Partition function of an Ising spin glass on four fused hexagons

Spins σ = ±1 on sites a to p have H = −ΣJσσ′ over 19 bonds.
J = 1: ej, gl, kp, lm
J = −1: ab, af, ch, de, fg, hi, in, jk, mn, op
J = 3: bc, ij
J = −3: cd, gh, no
Bound ln Z at kT = 3.

Bounds are rounded outwards (lower ones down, upper ones up), and the gaps between them come from the printed numbers.

As a trial state, keep only the tree af, bc, cd, de, ej, fg, gh, gl, hi, ij, in, jk, mn, no, op. Correlations multiply along it, with t₁ = tanh(1/3) = 0.321513 and t₃ = tanh(1) = 0.761594, so the other bonds' J⟨σσ⟩ are: ab via fghijedc, −t₁⁵t₃⁴; ch via deji, t₁³t₃²; kp via jino, t₁³t₃²; lm via ghin, t₁⁴t₃. Gibbs–Bogoliubov adds (t₁⁴t₃ + 2t₁³t₃² − t₁⁵t₃⁴)/T to 16 ln 2 + 10 ln cosh(1/3) + 5 ln cosh(1), so ln Z ≥ 13.820.

If a random tree contains each bond with probability ρ, then H is the mean of tree models with couplings J/ρ, and convexity bounds ln Z from above. With the two trees
ab, bc, cd, ch, de, ej, fg, gh, gl, ij, jk, kp, lm, mn, no
af, bc, cd, ch, de, fg, gh, gl, hi, ij, in, jk, mn, no, op
equally likely, ln Z ≤ 16 ln 2 + 4 ln cosh(2/3) + 5 ln cosh(1) + 6 ln cosh(1/3) ≤ 14.417. Weighting all spanning trees by Π|J| makes ρ = |J| times the effective resistance: it runs from about 0.64 on ch to 231/250 on bc. The unrounded values give 14.443.

Any n sites can hold Σρ ≤ n − 1, and within that limit the best ρ evens out |J|/ρ. Taking the densest part each time, and then contracting it, gives bc, cd, with Σ|J| = 6 for two tree bonds; then gh, with Σ|J| = 3 for one tree bond; then ij, with Σ|J| = 3 for one tree bond; then no, with Σ|J| = 3 for one tree bond; then the rest, with Σ|J| = 14 for ten tree bonds. So ln Z ≤ 16 ln 2 + 5 ln cosh(1) + 10 ln cosh(7/15) ≤ 14.311, whatever the signs.

Splitting Z by the relative signs of some spins merges them into one, which feels the sum of their fields. Each line bounds one branch's ln Z with its own best ρ, after any constant ΣJσσ′/T among the merged spins.
e = k: field −d + p; 15 ln 2 + 5 ln cosh(1) + 9 ln cosh(4/9) ≤ 13.4272
e = −k: field −d + 2j − p; 15 ln 2 + 5 ln cosh(1) + ln cosh(2/3) + 8 ln cosh(1/2) ≤ 13.7346
e = k = c: field 3b − 4d − h + p; 14 ln 2 + ln cosh(4/3) + 4 ln cosh(1) + 8 ln cosh(11/24) ≤ 12.9590
e = k = −c: field −3b + 2d + h + p; 14 ln 2 + 4 ln cosh(1) + ln cosh(2/3) + 8 ln cosh(11/24) ≤ 12.4591
e = −k = c: field 3b − 4d − h + 2j − p; 14 ln 2 + ln cosh(4/3) + 4 ln cosh(1) + 2 ln cosh(2/3) + 6 ln cosh(1/2) ≤ 13.2822
e = −k = −c: field −3b + 2d + h + 2j − p; 14 ln 2 + 4 ln cosh(1) + 3 ln cosh(2/3) + 6 ln cosh(1/2) ≤ 12.7824
The table sums Z over these branches and those of further splits, giving each its own retuned tree for the lower bound. The spins are picked greedily for the upper bound, in an untimed search. Gaps are relative to ln Z − 16 ln 2, which by enumeration is 2.942.
spins merged | ln Z ≥ | ln Z ≤ | gap | time
ek | 13.847 | 14.286 | 15% | 0.2 s
ekc | 13.859 | 14.301 | 15% | 0.3 s
ekci | 13.907 | 14.222 | 11% | 0.4 s
ekcio | 13.947 | 14.152 | 7.0% | 0.8 s
ekciob | 13.948 | 14.152 | 6.9% | 1 s
ekciobd | 13.948 | 14.152 | 6.9% | 2 s
ekciobdj | 13.948 | 14.152 | 6.9% | 5 s

Of four rings of 6 bonds, abchgf is frustrated. Enumeration gives the levels −27 (×6), −25 (×4), −23 (×52), −21 (×140), … and ln Z = 14.032. Bethe's choice ρ = 1 gives 14.023. At other temperatures, without branching, ln Z is bounded as follows.
T | tree ≥ | exact | reweighted ≤
12 | 11.27 | 11.29 | 11.32
6 | 11.82 | 11.88 | 11.97
3/2 | 20.31 | 20.77 | 21.56
3/4 | 37.53 | 37.88 | 39.60